At which order in the interaction does each density-matrix bound fail? Hydrogen sulfide (H₂S), (4e, 4o)

The model geometry is C2v, with these bond lengths in Å: each S–H 1.35. Angle: H1–S–H2 92°. H is the Coulomb Hamiltonian of 4 electrons in the 4 active orbitals of a ¹A₁ CASSCF/cc-pVTZ solution, with 7 inner orbitals (4 a₁, 2 b₁, 1 b₂) kept full. The orbitals listed are the canonical Hartree–Fock orbitals of this H. This finite model is defined by its integrals in double precision, and its lower bounds say nothing about the continuum.

Orbitals (C2v labels; main atomic weights):
1 (a₁): σ(S–H); S 3p 57%, H 1s 38%
2 (b₂): σ(S–H); S 3p 51%, H 1s 47%
3 (b₂): σ*(S–H); H 1s 52%, S 3p 45%
4 (a₁): σ*(S–H); H 1s 52%, S 3p 28%

The determinant Φ with occupations |2200⟩ lies at −398.7121 hartree. E is H's lowest singlet eigenvalue, in millihartree (mEh) from there, and −E will be called the correlation energy. Now let F be Φ's Fock operator and H(λ) = F + λ(H − F), with integrals again in double precision. E(λ) is its lowest singlet eigenvalue minus ⟨Φ|H(λ)|Φ⟩. How do the lower bounds on E(λ)/λ² depend on λ?

Energy bounds are rounded outwards (lower ones down, upper ones up). The gaps and percentages that follow come from the printed numbers, and are rounded up where marked ≤.

⟨H⟩ is linear in the one- and two-electron density matrices (the moments), so its minimum under conditions that every state obeys is a lower bound, here certified in interval arithmetic. The minimizing moments are called the optimum. With annihilators a, occupations n = a†a and their total N, ⟨B†B⟩ ≥ 0 for any linear combination B of monomials aa (D), a†a† (Q) or a†a (G). For aaa (T1) or a†aa (T2), the three-electron terms cancel in ⟨B†B + BB†⟩ ≥ 0. The moments are spin-invariant, and obey the sum rules ⟨X(N − 4)⟩ = ⟨XS_z⟩ = 0 for X = 1 or a†a.

The orbital energies are −647, −583, 441, 530 mEh. As λ → 0, E/λ² tends to the MP2 energy. In it, moving electrons i,j → a,b gives −c(x² + y² − xy)/Δ, with the repulsion integrals x = (i,a|j,b) and y = (i,b|j,a), the rise Δ in orbital energies, and c = 1, 2 or 4 orderings of the indices. The largest terms are:
1,2 → 3,4: (1,3|2,4) = −61 and (1,4|2,3) = −76, so −4×(61² + 76² − 61×76)/2201 = −8.8
2,2 → 3,3: (2,3|2,3) = 100, so −100²/2048 = −4.9
1,1 → 4,4: (1,4|1,4) = 94, so −94²/2354 = −3.8
2,2 → 4,4: (2,4|2,4) = 71, so −71²/2226 = −2.3
1,1 → 3,3: (1,3|1,3) = 57, so −57²/2176 = −1.5
From unrounded integrals, all terms add up to −21.23 (uncertified).

Bounds on E/λ², from above by the numerically exact full-CI state Ψ, with each gap as a share of that correlation energy. Pauli caps each spin orbital at one electron, and – was not solved.
λ | weight of Φ | upper | D+Pauli | DQ | DG | DQG | DQG+T1 | DQG+T1+T2
1/32 | 0.99999 | −21.4656 | −13235 (61557%) | −39.83 (86%) | −22.183 (3.3%) | −21.987 (2.4%) | −21.4657 (≤ 0.00047%) | –
1/16 | 0.99996 | −21.7064 | −6650 (30536%) | −40.17 (85%) | −22.437 (3.4%) | −22.237 (2.4%) | −21.7066 (≤ 0.00093%) | –
1/8 | 0.9998 | −22.2046 | −3357 (15018%) | −40.87 (84%) | −22.962 (3.4%) | −22.752 (2.5%) | −22.2048 (≤ 0.00091%) | −22.2047 (≤ 0.00046%)
1/4 | 0.9993 | −23.2718 | −1713 (7261%) | −42.33 (82%) | −24.090 (3.5%) | −23.857 (2.5%) | −23.2724 (0.0026%) | −23.2719 (≤ 0.00043%)
1/2 | 0.9964 | −25.7407 | −894 (3373%) | −45.60 (77%) | −26.705 (3.7%) | −26.414 (2.6%) | −25.7431 (0.0093%) | −25.7408 (≤ 0.00039%)
1 | 0.977 | −32.6054 | −492 (1409%) | −54.0 (66%) | −34.003 (4.3%) | −33.520 (2.8%) | −32.6172 (0.036%) | −32.6055 (≤ 0.00031%)
2 | 0.688 | −65.4114 | −313 (379%) | −147.7 (126%) | −67.67 (3.5%) | −67.204 (2.7%) | −65.5460 (0.21%) | −65.4247 (0.020%)
−1/2 | 0.9982 | −18.0540 | −552 (2957%) | −34.80 (93%) | −18.601 (3.0%) | −18.463 (2.3%) | −18.0552 (0.0066%) | −18.0541 (≤ 0.00056%)
−1 | 0.995 | −15.7013 | −300 (1811%) | −31.08 (98%) | −16.153 (2.9%) | −16.039 (2.2%) | −15.7044 (0.020%) | −15.7014 (≤ 0.00064%)
seconds at λ = 1 | – | – | 0.01 | 0.01 | 0.02 | 0.02 | 0.03 | 0.06

If a gap in E goes as λᵖ, then doubling λ multiplies the gap in E/λ² by 2ᵖ⁻².
conditions | λ | p
D+Pauli | 1/32 to 1/16 | 2 + log₂(6628.2936/13213.5344) = 1.0
DQ | 1/32 to 1/16 | 2 + log₂(18.4636/18.3644) = 2.0
DG | 1/32 to 1/16 | 2 + log₂(0.7306/0.7174) = 2.0
DQG | 1/32 to 1/16 | 2 + log₂(0.5306/0.5214) = 2.0
DQG+T1 | 1/2 to 1 | 2 + log₂(0.0118/0.0024) = 4.3
To judge by these couplings: D+Pauli fails already at first order; DQ, DG and DQG get the second-order (MP2) term wrong; DQG+T1 has an error that falls much faster than λ²; DQG+T1+T2 is too tight to measure.

An eigenvalue is the least value of a condition's mean square over B with coefficients of norm 1. These are uncertified, like the moments below (– if above −10⁻⁵).
λ | 1/8 | 1/4 | 1/2 | 1 | 2 | −1/2 | −1
G at the DQ optimum | −0.0011 | −0.0046 | −0.021 | −0.11 | −1.0 | −0.012 | −0.037
T1 at the DQG optimum | −0.00001 | −0.00005 | −0.00023 | −0.0016 | −0.030 | −0.00010 | −0.00030
T2 at the DQG optimum | −0.00002 | −0.00008 | −0.00041 | −0.0028 | −0.049 | −0.00018 | −0.00053

At λ = 1/4, the DQ optimum violates G, for example on orbitals 1, 2 [σ(S–H)]. Take B₁ = a†₁↑a₂↓ and B₂ = a†₂↑a₁↓.
rounded mean of | Ψ | DQ
B₁†B₁ = (1−n₁↑)n₂↓ = n₂↓ − n₁↑n₂↓ | 0.0002 | −0.0001
B₂†B₂ = n₁↓(1−n₂↑) = n₁↓ − n₁↓n₂↑ | 0.0003 | −0.0001
B₁†B₂ = a†₂↓a₁↑a†₂↑a₁↓ = −a†₂↑a†₂↓a₁↓a₁↑ | −0.0002 | −0.0005
The last column's −0.0001 for B₁ is already impossible, and the cross term makes it worse. For B = B₁ + B₂, ⟨B†B⟩ = −0.0001 − 0.0001 − 2×0.0005 = −0.0012, against 0.0001 in Ψ.

At λ = 1/4, the DQG optimum violates T1, for example on orbitals 1, 2 [σ(S–H)] and 3, 4 [σ*(S–H)]. Take B₁ = a₄↑a₂↓a₂↑ and B₂ = a₃↑a₂↓a₁↑ (braces are anticommutators).
rounded mean of | Ψ | DQG
{B₁†, B₁} = n₂↑n₂↓n₄↑ + (1−n₂↑)(1−n₂↓)(1−n₄↑) = 1 − n₂↑ − n₂↓ − n₄↑ + n₂↑n₂↓ + n₂↑n₄↑ + n₂↓n₄↑ | 0.000295 | 0.000354
{B₂†, B₂} = n₁↑n₂↓n₃↑ + (1−n₁↑)(1−n₂↓)(1−n₃↑) | 0.000180 | 0.000125
{B₁†, B₂} = [n₂↓ + (1−n₂↓)]a†₂↑a†₄↑a₃↑a₁↑ = a†₂↑a†₄↑a₃↑a₁↑ | 0.000229 | 0.000237
In the last column the cross term's size exceeds the Cauchy–Schwarz limit √(0.000354×0.000125) = 0.000210. For B = B₁ − 2B₂, ⟨B†B + BB†⟩ = 0.000354 + 4×0.000125 − 4×0.000237 = −0.000094, against 0.000099 in Ψ.

At λ = 2, the DQ optimum violates G, for example on orbitals 1, 2 [σ(S–H)] and 3, 4 [σ*(S–H)]. Take B₁ = a†₄↓a₃↓ and B₂ = a†₁↑a₂↑.
rounded mean of | Ψ | DQ
B₁†B₁ = n₃↓(1−n₄↓) = n₃↓ − n₃↓n₄↓ | 0.152 | 0.005
B₂†B₂ = (1−n₁↑)n₂↑ = n₂↑ − n₁↑n₂↑ | 0.126 | 0.005
B₁†B₂ = a†₃↓a₄↓a†₁↑a₂↑ = a†₁↑a†₃↓a₄↓a₂↑ | 0.105 | 0.752
In the last column the cross term's size exceeds the Cauchy–Schwarz limit √(0.005×0.005) = 0.005. For B = B₁ − B₂, ⟨B†B⟩ = 0.005 + 0.005 − 2×0.752 = −1.494, against 0.068 in Ψ.

At λ = 2, the DQG optimum violates T1, for example on orbitals 2 [σ(S–H)] and 3, 4 [σ*(S–H)]. Take B₁ = a₄↓a₄↑a₂↑ and B₂ = a₃↓a₃↑a₂↑.
rounded mean of | Ψ | DQG
{B₁†, B₁} = n₂↑n₄↑n₄↓ + (1−n₂↑)(1−n₄↑)(1−n₄↓) = 1 − n₂↑ − n₄↑ − n₄↓ + n₂↑n₄↑ + n₂↑n₄↓ + n₄↑n₄↓ | 0.141 | 0.146
{B₂†, B₂} = n₂↑n₃↑n₃↓ + (1−n₂↑)(1−n₃↑)(1−n₃↓) | 0.017 | −0.002
{B₁†, B₂} = [n₂↑ + (1−n₂↑)]a†₄↑a†₄↓a₃↓a₃↑ = a†₄↑a†₄↓a₃↓a₃↑ | 0.048 | 0.058
The last column's −0.002 for B₂ is already impossible, and the cross term makes it worse. For B = B₁ − 2B₂, ⟨B†B + BB†⟩ = 0.146 − 4×0.002 − 4×0.058 = −0.094, against 0.017 in Ψ.

At λ = −1, the DG optimum violates Q, for example on orbitals 1 [σ(S–H)] and 4 [σ*(S–H)]. Take B₁ = a†₄↑a†₄↓ and B₂ = a†₁↑a†₁↓.
rounded mean of | Ψ | DG
B₁†B₁ = (1−n₄↑)(1−n₄↓) = 1 − n₄↑ − n₄↓ + n₄↑n₄↓ | 0.9964 | 0.9969
B₂†B₂ = (1−n₁↑)(1−n₁↓) = 1 − n₁↑ − n₁↓ + n₁↑n₁↓ | 0.0013 | 0.0011
B₁†B₂ = a₄↓a₄↑a†₁↑a†₁↓ = a†₁↑a†₁↓a₄↓a₄↑ | 0.0302 | 0.0380
In the last column the cross term's size exceeds the Cauchy–Schwarz limit √(0.9969×0.0011) = 0.0331. For B = B₁ − 21B₂, ⟨B†B⟩ = 0.9969 + 441×0.0011 − 42×0.0380 = −0.1140, against 0.3013 in Ψ.

The DQ gap is 15 times the DG gap with repulsion (λ = 1), and 34 times it with attraction (λ = −1).